Three-index conditions on a few orbitals: cyclopropenone (C₃H₂O), (10e, 10o)

The model geometry is planar C2v, with these bond lengths in Å: C1–O 1.19; C1–C2, C1–C3 1.43; C2–C3 1.35; C2–H1, C3–H2 1.07. Angle: H1–C2–C1 153°. H is the Coulomb Hamiltonian of 10 electrons in the 10 natural orbitals of a ¹A₁ CASSCF/def2-SVP solution, with 9 inner orbitals (6 a₁, 3 b₂) kept full. This finite model is defined by its integrals in double precision, and its lower bounds say nothing about the continuum.

Orbitals (C2v labels; main atomic weights):
1 (a₁): σ(C–C); C2/C3 2p 42%, C2/C3 2s 25%, C1 2p 18%
2 (a₁): σ(C2–C3); C2/C3 2p 82%, C1 2s 10%
3 (b₂): mixed; C1 2p 41%, C2/C3 2p 39%
4 (b₁): π(C1–O); O 2p 45%, C1 2p 40%
5 (b₁): π(C2–C3); C2/C3 2p 72%, O 2p 27%
6 (a₂): π*(C2–C3); C2/C3 2p 99%
7 (b₁): π*(C–O, C–C); C1 2p 58%, O 2p 27%
8 (b₂): σ*(C2–C3); C 2p 92%
9 (a₁): σ*(C1–C2, C1–C3); C1 2s 40%, C2/C3 2p 22%, C2/C3 2s 21%
10 (b₂): σ*(C2–C3); C2/C3 2s 56%, C2/C3 2p 23%

The determinant Φ with occupations |2222200000⟩ lies at −189.3831 hartree. E is H's lowest singlet eigenvalue, in millihartree (mEh) from there, and −E will be called the correlation energy. On which orbitals must T1 and T2′ be imposed to mend the DQG lower bound?

Energy bounds are rounded outwards (lower ones down, upper ones up). The gaps and percentages that follow come from the printed numbers.

⟨H⟩ is linear in the one- and two-electron density matrices (the moments), so its minimum under conditions that every state obeys is a lower bound, here certified in interval arithmetic. The minimizing moments are called the optimum. With annihilators a, occupations n = a†a and their total N, ⟨B†B⟩ ≥ 0 for any linear combination B of monomials aa (D), a†a† (Q) or a†a (G). For aaa (T1) or a†aa (T2), the three-electron terms cancel in ⟨B†B + BB†⟩ ≥ 0. T2′ is ⟨B†B + CC†⟩ ≥ 0, where C is of type a†aa and B adds single annihilators to it. The moments are spin-invariant, and obey the sum rules ⟨X(N − 10)⟩ = ⟨XS_z⟩ = 0 for X = 1 or a†a.

Full CI (4,956 ¹A₁ functions) gives a state Ψ with the leading weights |2222200000⟩ 0.913, |2222020000⟩ 0.013, |2220202000⟩ 0.011, |2221102000⟩ 0.0070, |2122110100⟩ 0.0052, |2221120000⟩ 0.0045 and occupations 1.986, 1.973, 1.969, 1.959, 1.932, 0.057, 0.054, 0.029, 0.025, 0.018. Ψ proves E ≤ −137.486 and is numerically exact, so a lower bound's gap to that is its own slack. DQG gives E ≥ −161.3 in 0.3 s, a gap of 23.814 mEh, or 17% of the correlation energy.

Restricted to k orbitals, T1 and T2′ are matrices with one row for each operator, or k(2k² − k + 1) spin-adapted rows. The DQG optimum, with (uncertified) occupations 1.982, 1.965, 1.960, 1.952, 1.921, 0.074, 0.058, 0.037, 0.031, 0.021, violates them by over 10⁻⁵ on 6 of the 45 pairs, 43 of the 120 triples and 152 of the 210 quadruples of orbitals. An eigenvalue is the least value of a condition's mean square over B with coefficients of norm 1. Each line below adds the conditions on one of the most violated sets to DQG, or on all sets of a size at once, as separate matrices.
orbitals | rows | lowest eigenvalue | E ≥ | DQG gap closed
{1,7} | 14 | −0.0015 | −161.2 | 0.4%
{3,7} | 14 | −0.00098 | −161.3 | 0%
{4,5,7} | 48 | −0.010 | −160.1 | 5.0%
{5,6,7} | 48 | −0.0051 | −161.1 | 0.8%
{4,5,6} | 48 | −0.0047 | −161.2 | 0.4%
{4,5,6,7} | 116 | −0.017 | −159.6 | 7.1%
{4,5,7,8} | 116 | −0.014 | −160.0 | 5.5%
{4,5,7,9} | 116 | −0.013 | −159.4 | 8.0%
{2,4,5,7} | 116 | −0.013 | −159.8 | 6.3%
all pairs | 630 | – | −161.2 | 0.4%
all triples | 5760 | – | −159.8 | 6.3%

Now grow the best of those quadruples, 4 [π(C1–O)], 5 [π(C2–C3)], 7 [π*(C–O, C–C)] and 9 [σ*(C1–C2, C1–C3)], by adding each time the orbital that exposes the lowest eigenvalue. The DQG optimum violates T1 on the set. For B = a₇↑a₅↑a₄↑ (braces are anticommutators), {B†, B} = n₄↑n₅↑n₇↑ + (1−n₄↑)(1−n₅↑)(1−n₇↑) = 1 − n₄↑ − n₅↑ − n₇↑ + n₄↑n₅↑ + n₄↑n₇↑ + n₅↑n₇↑ has the mean 0.001 in Ψ, but −0.003 in that optimum.
The DQG optimum violates T2′ on the set. Take B₁ = a†₉↓a₇↑a₄↓ and B₂ = a†₉↓a₇↑a₅↓.
rounded mean of | Ψ | DQG
{B₁†, B₁} = n₄↓n₇↑(1−n₉↓) + (1−n₄↓)(1−n₇↑)n₉↓ = n₉↓ + n₄↓n₇↑ − n₄↓n₉↓ − n₇↑n₉↓ | 0.0108 | 0.0078
{B₂†, B₂} = n₅↓n₇↑(1−n₉↓) + (1−n₅↓)(1−n₇↑)n₉↓ | 0.0178 | 0.0050
{B₁†, B₂} = [n₇↑(1−n₉↓) − (1−n₇↑)n₉↓]a†₄↓a₅↓ = (n₇↑ − n₉↓)a†₄↓a₅↓ | 0.0109 | 0.0078
In the last column the cross term's size exceeds the Cauchy–Schwarz limit √(0.0078×0.0050) = 0.0062. For B = B₁ − B₂, ⟨B†B + BB†⟩ = 0.0078 + 0.0050 − 2×0.0078 = −0.0028, against 0.0068 in Ψ. With 116 rows on {4,5,7,9} (0.3 s), E ≥ −159.4: 8.0% of the DQG gap is closed.

Adding orbital 1, 2, 3, 6, 8 or 10 would expose an eigenvalue of −0.0074, −0.0065, −0.0036, −0.0051, −0.0048 or −0.0027, so 1 [σ(C–C)] is next. The previous optimum violates T1 on the enlarged set. Take B₁ = a₉↑a₇↓a₁↑ and B₂ = a₉↑a₇↑a₁↓.
rounded mean of | Ψ | optimum
{B₁†, B₁} = n₁↑n₇↓n₉↑ + (1−n₁↑)(1−n₇↓)(1−n₉↑) = 1 − n₁↑ − n₇↓ − n₉↑ + n₁↑n₇↓ + n₁↑n₉↑ + n₇↓n₉↑ | 0.0046 | 0.0013
{B₂†, B₂} = n₁↓n₇↑n₉↑ + (1−n₁↓)(1−n₇↑)(1−n₉↑) | 0.0053 | 0.0008
{B₁†, B₂} = [n₉↑ + (1−n₉↑)]a†₁↑a†₇↓a₇↑a₁↓ = a†₁↑a†₇↓a₇↑a₁↓ | 0.0002 | 0.0018
In the last column the cross term's size exceeds the Cauchy–Schwarz limit √(0.0013×0.0008) = 0.0010. For B = B₁ − B₂, ⟨B†B + BB†⟩ = 0.0013 + 0.0008 − 2×0.0018 = −0.0015, against 0.0095 in Ψ.
The previous optimum violates T2′ on the enlarged set. Take B₁ = n₇↑a₁↑, B₂ = n₇↓a₁↑ and B₃ = a†₇↓a₇↑a₁↓.
rounded mean of | Ψ | optimum
{B₁†, B₁} = n₁↑n₇↑ + (1−n₁↑)n₇↑ = n₇↑ | 0.0268 | 0.0302
{B₂†, B₂} = n₁↑n₇↓ + (1−n₁↑)n₇↓ | 0.0268 | 0.0302
{B₃†, B₃} = n₁↓n₇↑(1−n₇↓) + (1−n₁↓)(1−n₇↑)n₇↓ | 0.0030 | 0.0001
{B₁†, B₂} = n₁↑n₇↑n₇↓ + (1−n₁↑)n₇↑n₇↓ = n₇↑n₇↓ | 0.0236 | 0.0282
{B₁†, B₃} = a†₇↓a₇↑a₁↓a†₁↑a†₇↑a₇↑ = −a†₁↑a†₇↓a₇↑a₁↓ | −0.0002 | −0.0018
{B₂†, B₃} = a†₁↑a†₇↓a₇↓a†₇↓a₇↑a₁↓ = a†₁↑a†₇↓a₇↑a₁↓ | 0.0002 | 0.0018
For B = B₁ − B₂ + 2B₃, the last column gives ⟨B†B + BB†⟩ = 0.0302 + 0.0302 + 4×0.0001 − 2×0.0282 − 4×0.0018 − 4×0.0018 = −0.0100, against 0.0168 in Ψ. With 230 rows on {1,4,5,7,9} (0.4 s), E ≥ −158.3: 13% of the DQG gap is closed.

Adding orbital 2, 3, 6, 8 or 10 would expose an eigenvalue of −0.013, −0.0050, −0.0057, −0.0055 or −0.0029, so 2 [σ(C2–C3)] is next. The previous optimum violates T1 on the enlarged set. Take B₁ = a₉↑a₇↑a₁↑ and B₂ = a₉↑a₇↑a₂↑.
rounded mean of | Ψ | optimum
{B₁†, B₁} = n₁↑n₇↑n₉↑ + (1−n₁↑)(1−n₇↑)(1−n₉↑) = 1 − n₁↑ − n₇↑ − n₉↑ + n₁↑n₇↑ + n₁↑n₉↑ + n₇↑n₉↑ | 0.0042 | 0.0032
{B₂†, B₂} = n₂↑n₇↑n₉↑ + (1−n₂↑)(1−n₇↑)(1−n₉↑) | 0.0098 | 0.0022
{B₁†, B₂} = [n₇↑n₉↑ − (1−n₇↑)(1−n₉↑)]a†₁↑a₂↑ = −(1 − n₇↑ − n₉↑)a†₁↑a₂↑ | −0.0031 | −0.0048
In the last column the cross term's size exceeds the Cauchy–Schwarz limit √(0.0032×0.0022) = 0.0027. For B = B₁ + B₂, ⟨B†B + BB†⟩ = 0.0032 + 0.0022 − 2×0.0048 = −0.0042, against 0.0078 in Ψ.
The previous optimum violates T2′ on the enlarged set. Take B₁ = a†₇↓a₉↑a₄↑ and B₂ = a†₇↓a₇↑a₂↑.
rounded mean of | Ψ | optimum
{B₁†, B₁} = n₄↑(1−n₇↓)n₉↑ + (1−n₄↑)n₇↓(1−n₉↑) = n₇↓ − n₄↑n₇↓ + n₄↑n₉↑ − n₇↓n₉↑ | 0.0257 | 0.0252
{B₂†, B₂} = n₂↑n₇↑(1−n₇↓) + (1−n₂↑)(1−n₇↑)n₇↓ | 0.0031 | 0.0004
{B₁†, B₂} = [(1−n₇↓) + n₇↓]a†₄↑a†₉↑a₇↑a₂↑ = a†₄↑a†₉↑a₇↑a₂↑ | 0.0025 | 0.0063
In the last column the cross term's size exceeds the Cauchy–Schwarz limit √(0.0252×0.0004) = 0.0032. For B = B₁ − 3B₂, ⟨B†B + BB†⟩ = 0.0252 + 9×0.0004 − 6×0.0063 = −0.0090, against 0.0386 in Ψ. With 402 rows on {1,2,4,5,7,9} (0.8 s), E ≥ −155.79: 23% of the DQG gap is closed.

Adding orbital 3, 6, 8 or 10 would expose an eigenvalue of −0.0075, −0.0035, −0.0032 or −0.0014, so 3 [mixed] is next. With 644 rows on {1,2,3,4,5,7,9} (1.2 s), E ≥ −154.98: 27% of the DQG gap is closed.

Adding orbital 6, 8 or 10 would expose an eigenvalue of −0.0067, −0.0054 or −0.0051, so 6 [π*(C2–C3)] is next. With 968 rows on {1,2,3,4,5,6,7,9} (2.3 s), E ≥ −152.09: 39% of the DQG gap is closed.

Adding orbital 8 or 10 would expose an eigenvalue of −0.0078 or −0.0066, so 8 [σ*(C2–C3)] is next. With 1,386 rows on {1,2,3,4,5,6,7,8,9} (4.2 s), E ≥ −147.90: 56% of the DQG gap is closed.

Orbital 10 [σ*(C2–C3)] comes last. With 1,910 rows on {1,2,3,4,5,6,7,8,9,10} (7.9 s), E ≥ −138.246: 97% of the DQG gap is closed, and 0.760 mEh (0.55% of the correlation energy) is left.

So 9 of the 10 orbitals, with 73% of the rows, bring 58% of what all 10 gain.